The lowest ³D° level of charges −1, −1, +3/2 with masses 1, 1, ∞, by a spectral homotopy

Particles 1, 2 and 3 have charges −1, −1, +3/2 and masses 1, 1, ∞, and move in continuous space. The first two are identical, with spin ½. With ħ = 1,
H = p₁²/2 + p₂²/2 − 1.5/r₁ − 1.5/r₂ + 1/r₁₂,
where r₁ and r₂ are measured from particle 3.
The ³D° sector has L = 2, odd parity and antisymmetry in the positions of 1 and 2. It has no s orbitals, so its continuum starts at E∞ = −0.28125, the 2p energy of the pair (1, 3). Enclose its lowest level E₁, relative to the binding energy B₁ = E∞ − E₁, taking the bound on E₂ from a homotopy.

Bounds and the final ranges are rounded outwards (lower ends down, upper ends up), but Ritz values along the path to the nearest. Gaps, shortfalls and margins come from the printed numbers, unless stated otherwise.

The start. Dropping 1/r₁₂ leaves the hydrogenic H(0), whose lowest ³D° levels are at least −0.40625 (2p3d), −0.35157 (2p4d), −0.32625 (2p5d), −0.31250 (2p6d), −0.30421 (2p7d), −0.29883 (2p8d), −0.29514 (2p9d), −0.29250 (2p10d) and −0.29055 (2p11d).

The homotopy. H(t) = H(0) + t × 1/r₁₂ increases with t, so a lower bound on a level holds for all later t. Each step picks a t at which level j is still under the known bound ρ on level j + 1, and bounds level j by Temple's inequality, Eⱼ ≥ ⟨H⟩ − σ²/(ρ − ⟨H⟩), for a function of 161 terms with variance σ². It starts from H(0)'s level 9, and rounds each bound down:
t | known | ⟨H(t)⟩ | σ² | new
0.135 | E₉ ≥ −0.29055 | −0.290600 | 3.27e-10 | E₈ ≥ −0.29061
0.27 | E₈ ≥ −0.29061 | −0.290663 | 8.11e-10 | E₇ ≥ −0.29068
0.405 | E₇ ≥ −0.29068 | −0.290737 | 1.01e-9 | E₆ ≥ −0.29076
0.54 | E₆ ≥ −0.29076 | −0.290829 | 8.98e-10 | E₅ ≥ −0.29085
0.675 | E₅ ≥ −0.29085 | −0.290952 | 9.97e-10 | E₄ ≥ −0.29097
0.815 | E₄ ≥ −0.29097 | −0.2909887 | 2.09e-9 | E₃ ≥ −0.29111
0.95 | E₃ ≥ −0.29111 | −0.291221 | 3.92e-9 | E₂ ≥ −0.29126
So the index falls from 9 to 2, and that level's Ritz value at t = 1 is −0.28950.

The lowest Ritz values along the path, in the homotopy's space of 161 terms:
t | E₁ | E₂ | E₃ | E₄ | E₅
0 | −0.40625 | −0.35156 | −0.32625 | −0.31250 | −0.30421
0.25 | −0.36989 | −0.33087 | −0.31291 | −0.30319 | −0.29734
0.5 | −0.33928 | −0.31348 | −0.30174 | −0.29542 | −0.29163
0.75 | −0.31462 | −0.29963 | −0.29290 | −0.28929 | −0.28713
1 | −0.29626 | −0.28950 | −0.28647 | −0.28484 | −0.28386

Temple and Lehmann. Take the bound on E₂ as ρ = −0.29126. No level lies between E₁ and ρ, so (H − E₁)(H + 0.29126) ≥ 0. Any ψ with ⟨H⟩ < −0.29126 and variance σ² then gives E₁ ≥ ⟨H⟩ − σ²/(−0.29126 − ⟨H⟩). Temple's bound uses the lowest Rayleigh–Ritz function, and Lehmann's the function that maximizes the right-hand side, among
ψ = [Aw₂P(Ω) + Aw₁P(Ω − 2)] exp(−0.75r₁ − 0.28r₂) + Aw₂P(Ω − 2) exp(−0.87r₁ − 0.87r₂) − (1 ↔ 2),
where wⱼ = xⱼ + iyⱼ, A = w₁z₂ − z₁w₂, and each P(n) is any polynomial of degree n in r₁, r₂, r₁₂ (absent for n < 0). For φ = Aw₂ exp(−0.75r₁ − 0.28r₂), with θᵢ the angle at particle i,
Hφ/φ ≈ −0.32045 − 0.66/r₂ + 1/r₁₂,
[H, r₁₂]φ/φ ≈ −5/r₁₂ + 0.75 cos θ₁ + 0.28 cos θ₂ + w₁/(w₂r₁₂),
so a factor 1 + 0.25r₁₂ cancels φ's pole at r₁₂ = 0. The table gives the Ritz upper bound, that function's variance, the two lower bounds, and the gap from Lehmann to Ritz.
Ω | terms | Ritz | σ² | Temple | Lehmann | gap/B₁ | seconds
0 | 1 | −0.291 | 5.31e-4 | – | – | – | 0.01
1 | 4 | −0.29545 | 4.839e-5 | −0.307 | −0.307 | 0.77 | 0.01
2 | 12 | −0.29613 | 1.33e-5 | −0.2989 | −0.29713 | 0.067 | 0.04
3 | 28 | −0.296245 | 1.80e-6 | −0.29661 | −0.296325 | 0.0053 | 0.09
4 | 55 | −0.2962563 | 2.34e-7 | −0.296304 | −0.2962628 | 4.3e-4 | 0.2
5 | 96 | −0.29625725 | 2.075e-8 | −0.2962615 | −0.29625793 | 4.5e-5 | 0.5
6 | 154 | −0.296257321 | 1.65e-9 | −0.29625766 | −0.296257383 | 4.1e-6 | 1
Up to Ω = 0 the Ritz value exceeds −0.29126, so no lower bound is given. At Ω = 2, by the unrounded values, Lehmann gives up about 7.9e-5 in ⟨H⟩ to cut σ² from 1.33e-5 to 5.12e-6. Interval arithmetic certifies −0.296257383 ≤ E₁ ≤ −0.296257321, and the upper bound gives the scale B₁ ≈ 0.01501.

A certificate of 8 terms:
ψ = (1 + 0.11r₂ + 0.13r₁₂ − 0.019r₁r₂ − 0.0044r₂r₁₂ + 0.019r₁r₁₂ + 0.00068r₂³) Aw₂ exp(−0.75r₁ − 0.28r₂) + (0.7r₁₂) Aw₂ exp(−0.87r₁ − 0.87r₂) − (1 ↔ 2)
has ⟨H⟩ ≈ −0.296204 and σ² ≈ 2.53e-6. Subtracting 2.53e-6/0.004944 gives E₁ ≥ −0.29672, which is 0.031 B₁ short of the upper bound. Refitting without each term in turn, with unrounded coefficients, multiplies the shortfall by 4.2, 2.1, 4.1, 5.6, 1.7, 5.6, 8.3, 1.8.

What mattered for E₁. With the space at Ω = 5 restricted in one way at a time, the unrounded bounds lie this far from the unrounded Ritz value at Ω = 6, in units of B₁:
restriction | terms | Ritz above | Lehmann below
full space | 96 | 4.3e-6 | 4.0e-5
without exp(−0.87r₁ − 0.87r₂) | 76 | 1.6e-5 | 4.3e-4
no r₁₂ in P | 41 | 0.021 | 0.43
even powers of r₁₂ in P | 60 | 4.2e-4 | 0.058
P linear in r₁₂ | 68 | 9.5e-6 | 5.4e-4
P quadratic in r₁₂ | 84 | 4.3e-6 | 4.7e-5
only the factor Aw₂ | 76 | 1.0e-5 | 4.0e-4
exact cusps for each factor and exponential | 69 | 1.4e-5 | 1.5e-4

What the starting level buys:
start at t = 0 | steps in t | E₂ ≥ | margin over E₁'s upper bound, in B₁
E₂ ≥ −0.35157 | none | −0.35157 | too low
E₃ ≥ −0.32625 | 0.31 | −0.32644 | too low
E₄ ≥ −0.3125 | 0.255, 0.51 | −0.31288 | too low
E₅ ≥ −0.30421 | 0.22, 0.435, 0.65 | −0.30475 | too low
E₆ ≥ −0.29883 | 0.19, 0.38, 0.565, 0.755 | −0.29942 | too low
E₇ ≥ −0.29514 | 0.17, 0.335, 0.5, 0.67, 0.835 | −0.29579 | 0.031
E₈ ≥ −0.2925 | 0.15, 0.3, 0.45, 0.6, 0.75, 0.9 | −0.29313 | 0.21
E₉ ≥ −0.29055 | 0.135, 0.27, 0.405, 0.54, 0.675, 0.815, 0.95 | −0.29126 | 0.33
For comparison, Bazley's method, which replaces 1/r₁₂ by the inverse of the matrix of r₁₂ on 8 hydrogenic states, gives E₂ ≥ −0.29055, a margin of 0.38 B₁.

What follows. Far out, the outer particle feels −0.5/r, so B = 0.125/ν² defines an effective quantum number ν. The last 2 columns show how far each lower bound falls short of the best upper one, divided by that level's scale.
k | Bₖ | ν | H(0) | Lehmann
1 | 0.015007321 to 0.015007383 | 2.886 to 2.887 | 7.3 | 4.1e-6